Three electrons on a sphere around a monopole

Three electrons move on a continuous sphere of radius R = 8 bohr, pierced evenly by five flux quanta (all Landau levels, no Zeeman term). In units of R and ħ²/mR², and with kinetic momenta π, H = Σ½πᵢ² + ΣV over three pairs, with V = 8/r along the chord r. E is the lowest level with S = 1/2, L = 9/2.

Bounds are rounded outwards (lower ones down, upper ones up). Gaps come from the printed numbers.

Shells l = 5/2, 7/2, 9/2, 11/2, … have energies 1.25, 4.75, 9.25, 14.75, … This symmetry first occurs in the configuration (5/2)³, and has 1, 5, 6, 6, 2, 12, 5, … multiplets at kinetic energies 3.75, 7.25, 10.75, 11.75, 14.25, 15.25, 17.25, … So r ≤ 2 gives E ≥ 3.75 + 3 × 4 = 15.75.

In Legendre polynomials 1/r = ΣPₖ and r = 4/3 − (4/5)P₁ − (4/21)P₂ − (4/45)P₃ − (4/77)P₄ − … By exchange symmetry and angular momentum J, that state and the first of some other symmetries have these numbers of pairs.
pair | J | ⟨1/r⟩ = ⟨P₀⟩ + ⟨P₁⟩ + … | ⟨r⟩ | S = 1/2, L = 9/2 | S = 3/2, L = 9/2 | S = 1/2, L = 11/2 | S = 3/2, L = 5/2
(5/2)², antisymmetric | 0 | 1 − 5/7 + 5/14 − 5/42 + 1/42 + … = 6/11 | 24/13 | 0 | 0 | 0 | 2/3
(5/2)², antisymmetric | 2 | 1 − 23/49 + 1/28 + 29/588 − 1/84 + … = 325/539 | 1700/1001 | 33/28 | 9/14 | 0 | 5/6
(5/2)², antisymmetric | 4 | 1 + 5/49 − 5/28 − 95/1764 − 1/252 + … = 4199/4851 | 1292/1001 | 9/28 | 33/14 | 3/2 | 3/2
(5/2)², symmetric | 3 | 1 − 11/49 − 29/196 + 79/1764 + 19/1764 + … = 1105/1617 | 1.53656 | 5/12 | 0 | 13/18 | 0
(5/2)², symmetric | 5 | 1 + 25/49 + 25/196 + 25/1764 + 1/1764 + … = 4199/2541 | 0.899585 | 13/12 | 0 | 7/9 | 0
For S = 1/2, L = 9/2, first order is 3.75 + 8 × (0.71064 + 0.27823 + 0.28474 + 1.79021), so E ≤ 28.261. Bazley's V ≥ Π(ΠV⁻¹Π)⁻¹Π, with Π projecting on this configuration, puts 1/⟨r⟩ for ⟨1/r⟩, giving 3.75 + 8 × (0.69397 + 0.24903 + 0.27117 + 1.20426) ≈ 23.097, but the untouched levels start at 7.25, so only that much is proved.

Projecting V + c on all products under a kinetic cut leaves the others above cut − 3c. For example 1/(V + 6.2) ≈ 0.0789 − 0.0280P₁ − 0.0138P₂ − 0.00807P₃ − … Against Rayleigh–Ritz there, relative to the Coulomb shift 18.4:
cut | multiplets | c | lower | upper | gap | time
10.75 | 6 | 0 | 10.750 | 23.279 | 68% | 20 ms
15.25 | 20 | 0 | 15.250 | 22.197 | 38% | 40 ms
20.75 | 51 | 0 | 20.750 | 22.155 | 7.6% | 0.11 s
28.75 | 107 | 2.2 | 22.1441 | 22.1513 | 0.039% | 0.26 s
40.75 | 236 | 6.2 | 22.1452 | 22.1500 | 0.026% | 2.3 s
At the last cut c = 0 would give 22.1445. Altogether 22.1452 ≤ E ≤ 22.1500. In the trial state's main configurations, the projected (and trial) state has weight 0.546 (0.542) in (5/2)³, 0.360 (0.362) in (5/2)²(7/2), 0.073 (0.074) in (5/2)(7/2)², 0.017 (0.017) in (5/2)²(9/2) and 0.002 (0.002) in (5/2)(7/2)(9/2), and its pairs average P₁ ≈ −0.269 (−0.270), P₂ ≈ −0.042 (−0.042) and P₃ ≈ −0.028 (−0.028).

The same method encloses those other symmetries' lowest levels.
symmetry | first in | first order | lowest level | against E
S = 3/2, L = 9/2 | (5/2)³ | 3.75 + 8 × (0.38762 + 2.04033) ≈ 23.174 | [21.1423, 21.1441] | 1.0011 to 1.0077 below
S = 1/2, L = 11/2 | (5/2)³ | 3.75 + 8 × (1.29839 + 0.49354 + 1.28528) ≈ 28.368 | [22.3888, 22.3928] | 0.2388 to 0.2476 above
S = 3/2, L = 5/2 | (5/2)³ | 3.75 + 8 × (0.36364 + 0.50247 + 1.29839) ≈ 21.066 | [20.0219, 20.0235] | 2.1217 to 2.1281 below